Casimir bounds for Fe₄Cr₄ as a polyhedron of 4 triangles and 4 quadrilaterals

Sites 1, 2, 4, 7 are Fe³⁺ (s = 5/2); sites 3, 5, 6, 8 are Cr³⁺ (s = 3/2). H = Σ J Sᵢ·Sⱼ over 14 bonds (model values, cm⁻¹):
J = 20 on 1–5, 1–6, 2–3, 2–8, 3–4, 3–5, 3–8, 4–5, 5–6, 6–7, 6–8, 7–8
J = 10 on 1–2, 4–7
Bound E₀, the lowest of its 331,776 energies, by splitting H into solvable pieces.

Bounds, including those in the coupled state's steps, are rounded outwards (lower ones down, upper ones up). Gaps, the slack and its shares come from the printed numbers.

If H is a sum of pieces, E₀ is at least the sum of their lowest eigenvalues. S(A) sums the spins on the sites A, so S(A)² = Σ s(s+1) + 2Σ Sᵢ·Sⱼ. Two such spins of sizes a and b, coupled to c (written a ⊗ b → c), have S(A)·S(B) = [c(c+1) − a(a+1) − b(b+1)]/2. Images are under the 8 symmetries generated by (3 8)(4 7)(5 6), (1 2)(3 5)(6 8) and (1 4 2 7)(3 8 6 5).

Minimizing each bond, E₀ ≥ −2×10×(5/2)×(5/2 + 1) − 8×20×(3/2)×(5/2 + 1) − 4×20×(3/2)×(3/2 + 1) = −1315. That would need S₃·S(2,4,5,8) = −2×5.25 − 2×3.75 = −18, below its minimum −13.5.

A star is a site with some of its neighbours. A linear program shares the couplings among stars:
  10 S₃·S(2,4,5,8) ≥ −10×(3/2)×(8 + 1) = −135; likewise S₅·S(1,3,4,6), S₆·S(1,5,7,8) and S₈·S(2,3,6,7)
  5 S₁·S(2,5,6) ≥ −5×(5/2)×(11/2 + 1) = −81.25; likewise S₂·S(1,3,8), S₄·S(3,5,7) and S₇·S(4,6,8)
  5 S₃·S(2,4) ≥ −5×(3/2)×(5 + 1) = −45; likewise S₅·S(1,4), S₆·S(1,7) and S₈·S(2,7)
Pairs in several pieces get their full J: 2×5 = 10 on 1–2; 10 + 2×5 = 20 on 1–5; 2×10 = 20 on 3–5 (and pairs equivalent by symmetry). So E₀ ≥ −4×135 − 4×81.25 − 4×45 = −1045. No weights do better: ⟨Sᵢ·Sⱼ⟩ = −7.25 on 1–2, 4–7; −4.5 on 1–5, 1–6, 2–3, 2–8, 3–4, 4–5, 6–7, 7–8; −2.25 on 3–5, 3–8, 5–6, 6–8 obeys all such inequalities at this energy. But it makes S(1,5,6)² = 16.25 + 2×(−2×4.5 − 2.25) = −6.25, below its minimum 0.75.

Adding triangles:
  10 S(1,5,6)² ≥ 10×(1/2)×(3/2) = 7.5; likewise S(2,3,8)², S(3,4,5)² and S(6,7,8)²
  10 S₁·S₂ ≥ −10×(5/2)×(5/2 + 1) = −87.5; likewise S₄·S₇
Subtract the squares' s(s+1) terms, 40×8.75 + 80×3.75 = 650. So E₀ ≥ 4×7.5 − 2×87.5 − 650 = −795. Bicliques such as S(1,3)·S(2,5) gain nothing.

S(A)², S(B)² and S(A)·S(B) commute, so mixed pieces are solvable too, bonded or not:
  −(29/10) S₁·S(3,4,7,8) + (49/40) S(3,4,7,8)² is least at 5/2 ⊗ 2 → 9/2: −(29/10)×5 + (49/40)×6 = −143/20 [4 images]
  (41/5) S₃·S(2,4,5,8) + (3/2) S(2,4,5,8)² is least at 3/2 ⊗ 4 → 5/2: (41/5)×(−15/2) + (3/2)×20 = −63/2 [4 images]
  (51/20) S₁·S(2,5,6) + (23/40) S(2,5,6)² is least at 5/2 ⊗ 11/2 → 3: (51/20)×(−65/4) + (23/40)×(143/4) = −3341/160 [4 images]
  −3 S₃·S(1,6,7) + (9/10) S(1,6,7)² is least at 3/2 ⊗ 5/2 → 4: −3×(15/4) + (9/10)×(35/4) = −27/8 [4 images]
  −(7/10) S₃·S(1,7) + (1/8) S(1,7)² is least at 3/2 ⊗ 4 → 11/2: −(7/10)×6 + (1/8)×20 = −17/10 [4 images]
  2 S₃·S(2,4) + (3/8) S(2,4)² is least at 3/2 ⊗ 4 → 5/2: 2×(−15/2) + (3/8)×20 = −15/2 [4 images]
Pairs in several pieces get their full J: 2×51/20 + 2×49/20 = 10 on 1–2; 3 + 49/20 + 23/20 − 7/10 − 29/10 − 3 = 0 on 1–3; 3 + 9/5 + 3/4 + 1/4 − 2×29/10 = 0 on 1–4; 41/5 + 3 + 51/20 + 49/20 + 2 + 9/5 = 20 on 1–5; 2×41/5 + 49/20 + 23/20 = 20 on 3–5; 2×3 − 2×3 = 0 on 3–6 (and pairs equivalent by symmetry). Subtract the squares' s(s+1) terms, (353/10)×(35/4) + 30×(15/4) = 3371/8. So E₀ ≥ −4×143/20 − 4×63/2 − 4×3341/160 − 4×27/8 − 4×17/10 − 4×15/2 − 3371/8 = −3549/5.

Any state's mean energy bounds E₀ from above. A collinear state with 2, 4, 6 down frustrates 1–5, 3–5, 3–8, 7–8 and gives −6×75 − 2×62.5 − 2×45 + 2×45 + 2×75 = −425. In a coupled state Sᵢ acts as gᵢS(A) (projection theorem), with g = 1 at first. Joining A to B adds the energy K times the product S(A)·S(B), where K = Σ J gᵢgⱼ over the bonds between them:
  Align S(1,3,8) to 11/2: g = 3/11 for s = 3/2 and 5/11 for s = 5/2, inner bonds 20×2.25 = 45.
  Align S(4,6) to 4: g = 3/8 for s = 3/2 and 5/8 for s = 5/2.
  Align S(5,7) to 4: g = 3/8 for s = 3/2 and 5/8 for s = 5/2.
  S(1,3,8) with S₂, 11/2 ⊗ 5/2 → 3: product (12 − 35.75 − 8.75)/2 = −16.25, K = 10×(5/11) + 2×20×(3/11) = 170/11, energy −5525/22; g scales by (35.75 − 16.25)/12 = 13/8 and −5/8.
  S(1,2,3,8) with S(4,6), 3 ⊗ 4 → 4: product (20 − 12 − 20)/2 = −6, K = 20×(3/8)×(65/88) + 20×(39/88)×(5/8) + 20×(3/8)×(39/88) = 2535/176, energy −7605/88; g scales by (12 − 6)/20 = 3/10 and 7/10.
  S(1,2,3,4,6,8) with S(5,7), 4 ⊗ 4 → 0: product (0 − 20 − 20)/2 = −20, K = 10973/704, energy < −311.73.
So E₀ ≤ 45 − 5525/22 − 7605/88 − 311.73 < −604.28, with S = 0.

method | certified E₀ | relative gap to −676.77
14 bonds | ≥ −1315.00 | 94%
+ 60 stars | ≥ −1045.00 | 54%
+ 4 triangles | ≥ −795.00 | 17%
+ 5 bicliques | ≥ −795.00 | 17%
24 pieces as above | ≥ −709.80 | 4.9%
best mixed pieces found (0.1 s) | ≥ −709.13 | 4.8%
SDP, ⟨O†O⟩ ≥ 0 for O linear in the spins (6 moments, <0.1 s) | ≥ −823.08 | 22%
SDP, O quadratic (71 moments, 0.1 s) | ≥ −689.75 | 1.9%
collinear | ≤ −425.00 | 37%
coupled | ≤ −604.28 | 11%
matrix-product state (76 multiplets kept, S = 0, 0.8 s) | ≤ −676.77 | 0

Uncertified ⟨Sᵢ·Sⱼ⟩, averaged over images, in the matrix-product state (coupled state in brackets): −7.14 (−6.43) on 1–2, −3.25 (−2.76) on 1–5, −0.17 (−0.43) on 3–5. The last split's slack, −676.77 + 709.8 = 33.03, divides among its pieces by how far their means in that state (from unrounded correlations) exceed their minima:
piece | mean | minimum | share with images
8.2 S₃·S(2,4,5,8) + 1.5 S(2,4,5,8)² | −29.0 | −31.5 | 30%
−2.9 S₁·S(3,4,7,8) + 1.225 S(3,4,7,8)² | −5.22 | −7.15 | 23%
−3 S₃·S(1,6,7) + 0.9 S(1,6,7)² | −1.94 | −3.375 | 17%
2 S₃·S(2,4) + 0.375 S(2,4)² | −6.47 | −7.5 | 12%
2.55 S₁·S(2,5,6) + 0.575 S(2,5,6)² | −19.92 | −3341/160 | 12%
−0.7 S₃·S(1,7) + 0.125 S(1,7)² | −1.31 | −1.7 | 5%
Rounding makes the shares total 99%.